Ten strictly correlated electrons in a super-Gaussian cloud with a dome-shaped core

In continuous three-dimensional space, ten electrons have a density ρ that is the sum of a part ∝ (1 − r²/4) for r < 2, holding 1.5, and a part ∝ exp(−r³/125), holding 8.5. Pairs at distance d repel with w = 1/d. V is the least mean repulsion of any plan, a joint distribution of the 10 positions with density ρ.

Bounds on V are rounded outwards (lower ones down, upper ones up), and percentages come from the printed numbers unless stated otherwise.

A first bound uses only ∫r²ρ ≈ 1.5·(12/7) + 8.5·22.57 ≈ 194.4. As Σ_{i<j} d² = 10Σ|r_i|² − |Σr_i|², the mean d² of the 45 pairs is at most about (2/9)·194.4 = 43.20, and since w is falling and convex in d², V is at least 45 times w at that d²: V ≥ 6.84.

Upper bounds. The mean number N(r) within r is 1, 2, … at r = 1.35, 1.97, 2.90, 3.52, 4.05, 4.55, 5.07, 5.66, 6.44. Cut ρ into 2000 thin shells of equal weight, deal them into 200 equally likely configurations, optimize each one's angles and rotate it at random. Placing electrons at N(r) = t, 1 + t, 2 + t, … for 0 < t < 1 gives V ≤ 8.3094, the zigzag t, 2 − t, 2 + t, 4 − t, 4 + t, … gives 8.2798, and annealing the deal gives 8.2740 (6 s).

Lower bounds. Suppose w ≥ g = u(r) + u(r′) + Σ_{l≤L} K_l(r, r′) P_l(cos θ) at all radii and mutual angles θ, where each kernel K_l is positive semidefinite. Summed over all pairs and self-pairs, its term is a sum of squared multipole moments, which average at least those of ρ (zero for l > 0). So V ≥ 9∫ρu + ½∬ρρK₀ − ½Σ∫ρK_l(r, r). A semidefinite program finds g in 18 radial splines, and interval arithmetic checks it everywhere, lowering it slightly where needed. Gaps to the best plan are relative to its repulsion:
L | unknowns | V ≥ | gap | time | g at r = r′ = 4
0 | 171 | 6.4062 | 23% | 5 s | 0.125
1 | 342 | 8.0022 | 3.3% | 7 s | 0.176 + 0.071 cos θ
2 | 513 | 8.2164 | 0.70% | 9 s | 0.191 + 0.095 cos θ + 0.029 P₂
3 | 684 | 8.2578 | 0.20% | 9 s | 0.199 + 0.110 cos θ + 0.046 P₂ + 0.012 P₃
4 | 855 | 8.2579 | 0.19% | 11 s | 0.199 + 0.110 cos θ + 0.046 P₂ + 0.012 P₃
Terms of g under 0.0005 in size are left out.

So 8.2579 ≤ V ≤ 8.2740. What follows is uncertified. In the best plan, multipole fluctuations account for 2% of the unrounded gap (l = 1) and 8% (l = 2). The rest is any other l, w − g on the plan's pairs, and discretization.

The bound's derivative approximates the Kantorovich potential v = δV/δρ; a trap −v would balance the repulsion. The last three columns are averages over the best plan, for an electron at r and for the count within r:
r | N(r) | ρ | v − v(7.8) | r² × outward force | distance to nearest neighbour | count's variance
0.74 | 0.20 | 0.11 | 1.55 | 0.10 | 2.5 | 0.16
1.1 | 0.60 | 0.094 | 1.47 | 0.29 | 2.5 | 0.24
1.7 | 1.63 | 0.047 | 1.31 | 0.83 | 2.6 | 0.33
2.5 | 2.50 | 0.014 | 1.07 | 1.85 | 2.9 | 0.31
3.2 | 3.46 | 0.012 | 0.873 | 2.82 | 3.2 | 0.51
3.8 | 4.52 | 0.010 | 0.715 | 3.64 | 3.6 | 0.25
4.3 | 5.50 | 0.0086 | 0.594 | 4.31 | 3.8 | 0.31
4.8 | 6.49 | 0.0067 | 0.483 | 4.93 | 4.3 | 1.11
5.3 | 7.42 | 0.0049 | 0.382 | 5.45 | 4.6 | 0.85
5.9 | 8.36 | 0.0031 | 0.272 | 6.00 | 4.9 | 0.24
6.9 | 9.39 | 0.0012 | 0.116 | 6.72 | 5.6 | 0.52
7.8 | 9.81 | 0.00036 | 0 | 7.19 | 6.2 | 0.20

How closely the rounded series for g follow w at r = r′ = 4:
θ | w | L = 1 | L = 2 | L = 4
15° | 0.958 | 0.245 | 0.309 | 0.356
30° | 0.483 | 0.237 | 0.291 | 0.327
45° | 0.327 | 0.226 | 0.265 | 0.286
60° | 0.250 | 0.212 | 0.235 | 0.243
75° | 0.205 | 0.194 | 0.204 | 0.205
90° | 0.177 | 0.176 | 0.177 | 0.176
105° | 0.158 | 0.158 | 0.155 | 0.156
120° | 0.144 | 0.141 | 0.140 | 0.144
150° | 0.129 | 0.115 | 0.127 | 0.129
180° | 0.125 | 0.105 | 0.125 | 0.123

Each program's dual is a relaxed pair distribution. In any plan 10 + 2⟨Σ_{i<j} P_l(cos θ)⟩ is a mean square, but these distributions need to keep it nonnegative only for l ≤ L:
l | L = 1 | L = 2 | L = 4 | plan
1 | 0.3 | 0.03 | 0.04 | 0.03
2 | −31 | 2.0 | 1.8 | 2.1
3 | 22 | −18 | 2.2 | 1.7
4 | 36 | 41 | 10 | 14
5 | −3 | −2.0 | 27 | 18
6 | −6 | 21 | 0.7 | 3

Some of the plan's configurations, as radii and angles from the outermost, with their repulsion before rounding:
7.1 at 0°, 7.1 at 88°, 4.9 at 106°, 4.7 at 100°, 4.6 at 136°, 3.2 at 58°, 3.2 at 145°, 2.4 at 62°, 2.2 at 57°, 0.58 at 135°: repulsion 8.25
6.4 at 0°, 6.4 at 82°, 5.4 at 111°, 5.0 at 137°, 4.5 at 93°, 3.4 at 144°, 3.3 at 61°, 2.5 at 68°, 1.7 at 52°, 0.85 at 139°: repulsion 8.29
6.5 at 0°, 6.4 at 85°, 5.4 at 130°, 5.0 at 143°, 4.1 at 70°, 4.0 at 83°, 3.1 at 71°, 2.4 at 134°, 1.6 at 32°, 1.0 at 121°: repulsion 8.30
6.1 at 0°, 6.1 at 82°, 5.7 at 108°, 5.3 at 118°, 4.2 at 153°, 4.0 at 87°, 3.1 at 80°, 2.5 at 52°, 1.4 at 56°, 1.2 at 153°: repulsion 8.31
5.9 at 0°, 5.9 at 81°, 5.7 at 107°, 5.5 at 115°, 4.4 at 153°, 3.9 at 87°, 3.1 at 81°, 2.4 at 52°, 1.3 at 154°, 1.3 at 59°: repulsion 8.31